Sums of squares for the J₁–J₂ XX chain

Each site n ∈ ℤ has a spin ½, with Pauli matrices Xₙ, Yₙ, Zₙ, and

H = Σₙ [XₙXₙ₊₁ + YₙYₙ₊₁ − 1.5 (XₙXₙ₊₂ + YₙYₙ₊₂)].

Bound the ground-state energy per site, e, by writing H as a constant plus squares.

Bounds are rounded outwards (lower ones down, upper ones up). Gaps come from the printed numbers, unless stated otherwise.

Term by term, e ≥ −5. Anticommuting terms do better: (X₁X₂ + Y₂Y₃)² = 2 and (−1.5X₁X₃ − 1.5Y₃Y₅)² = 4.5, so e ≥ −√2 − √4.5 ≥ −3.536.

A square A†A has a nonnegative mean, and a Pauli string's lies in [−1, 1]. Write ≃ for equality once summed over translates.
A = 3 + Y₂Y₃ + X₃X₄ − Y₁Y₃ − X₃X₅ has A†A = 13 − 2Y₁Y₂ + 6Y₂Y₃ + 6X₃X₄ − 2X₄X₅ − 6Y₁Y₃ − 6X₃X₅ ≃ 13 + 4X₁X₂ + 4Y₁Y₂ − 6X₁X₃ − 6Y₁Y₃.
The summand of H is then ≃ 0.25 A†A − 3.25, so e ≥ −3.25.

A better choice:
B = 12 + X₂X₃ + Y₂Y₃ + 2Z₂Z₃ + 4X₃X₄ + 4Y₃Y₄ + 4Z₁Z₃ − 4X₃X₅ − 4Y₃Y₅ has B†B = 230 + 16Z₁Z₂ + 20X₂X₃ + 20Y₂Y₃ + 46Z₂Z₃ + 96X₃X₄ + 96Y₃Y₄ − 32Z₃Z₄ − 32X₄X₅ − 32Y₄Y₅ + 96Z₁Z₃ + 8X₂X₄ + 8Y₂Y₄ − 96X₃X₅ − 96Y₃Y₅ − 32Z₃Z₅ − 8X₂X₅ − 8Y₂Y₅ ≃ 230 + 84X₁X₂ + 84Y₁Y₂ + 30Z₁Z₂ − 88X₁X₃ − 88Y₁Y₃ + 64Z₁Z₃ − 8X₁X₄ − 8Y₁Y₄.
C = 7 + 4X₂X₃ + 4Y₂Y₃ − 4Z₂Z₃ − X₃X₄ − Y₃Y₄ − 5X₁X₃ − 5Y₁Y₃ − 5Z₁Z₃ has C†C = 174 − 40X₁X₂ − 40Y₁Y₂ + 40Z₁Z₂ + 88X₂X₃ + 88Y₂Y₃ − 88Z₂Z₃ − 14X₃X₄ − 14Y₃Y₄ − 2Z₃Z₄ − 120X₁X₃ − 120Y₁Y₃ − 120Z₁Z₃ − 8X₂X₄ − 8Y₂Y₄ + 10X₁X₄ + 10Y₁Y₄ ≃ 174 + 34X₁X₂ + 34Y₁Y₂ − 50Z₁Z₂ − 128X₁X₃ − 128Y₁Y₃ − 120Z₁Z₃ + 10X₁X₄ + 10Y₁Y₄.
D = 4X₁X₂ + 4Y₁Y₂ − 4Z₁Z₂ − 3X₂X₃ − 3Y₂Y₃ + 2Z₂Z₃ + Z₁Z₃ has D†D = 71 + 32X₁X₂ + 32Y₁Y₂ − 28Z₁Z₂ + 12X₂X₃ + 12Y₂Y₃ − 26Z₂Z₃ − 24X₁X₃ − 24Y₁Y₃ − 16Z₁Z₃ ≃ 71 + 44X₁X₂ + 44Y₁Y₂ − 54Z₁Z₂ − 24X₁X₃ − 24Y₁Y₃ − 16Z₁Z₃.
The summand of H is then ≃ 0.00953 B†B + 0.00505 C†C + 0.0006 D†D − 3.1132 + 0.00138 X₁X₂ + 0.00138 Y₁Y₂ − 0.001 Z₁Z₂ − 0.00056 X₁X₃ − 0.00056 Y₁Y₃ + 0.00568 Z₁Z₃ + 0.02574 X₁X₄ + 0.02574 Y₁Y₄, so e ≥ −3.17524, after subtracting the sizes of the leftover strings.

Matrix-product states of bond dimension χ give e ≤ −2.745 (χ = 2), −2.825 (χ = 4), −2.834 (χ = 8) and −2.836 (χ = 16 to 32). From its unrounded means, the best has ⟨B†B⟩ = 24.26, ⟨C†C⟩ = 13.6 and ⟨D†D⟩ = 6.1. With their weights these contribute 0.231 + 0.069 + 0.004 = 0.304 to its excess of about 0.339 over −3.17524, and the leftover strings the rest. The best product state found has −2.500, which puts the correlation energy at about 0.336. Gaps to −2.836 below are fractions of that.

A semidefinite program finds the best squares built from all strings, of limited length, in a window of sites, with leftover terms of H bounded by their size:

most factors | most sites spanned | window | strings | e ≥ | gap | time
1 | 1 | 4 | 13 | −5 | 644% | 0.01 s
1 | 1 | 12 | 37 | −5 | 644% | 0.01 s
2 | 2 | 4 | 40 | −3.562 | 216% | 0.01 s
2 | 2 | 10 | 112 | −3.401 | 168% | 0.04 s
2 | 3 | 6 | 100 | −3.066 | 68% | 0.04 s
3 | 3 | 4 | 112 | −3.562 | 216% | 0.03 s
3 | 3 | 6 | 208 | −3.051 | 64% | 0.1 s
2 | 3 | 10 | 184 | −2.945 | 32% | 0.2 s
3 | 3 | 8 | 304 | −2.961 | 37% | 0.7 s
3 | 3 | 12 | 496 | −2.901 | 19% | 4 s
3 | 4 | 6 | 397 | −3.051 | 64% | 0.6 s
4 | 4 | 6 | 640 | −3.051 | 64% | 2 s

So −2.901 ≤ e ≤ −2.836. The lower bound comes from the row (3, 3, 12), by a separate certificate that is not printed. The row (2, 3, 10) falls from −2.945 to −2.970 when the squares may not use Zₙ anywhere, −2.968 without YₙXₙ₊₂, −2.968 without XₙYₙ₊₂, −2.965 without XₙYₙ₊₁ and −2.965 without YₙXₙ₊₁. Dropping Yₙ, Xₙ or XₙZₙ₊₂ alone widens its unrounded gap by under 1%. Other strings, which it uses no more than these, were not tested.

uncertified mean | best row's optimum | trial state
XₙXₙ₊₁ | −0.556 | −0.594
YₙYₙ₊₁ | −0.556 | −0.517
XₙXₙ₊₂ | 0.596 | 0.614
YₙYₙ₊₂ | 0.596 | 0.537
ZₙZₙ₊₁ | −0.157 | −0.149
ZₙZₙ₊₂ | −0.253 | −0.221
XₙXₙ₊₃ | −0.470 | −0.511
YₙYₙ₊₃ | −0.470 | −0.420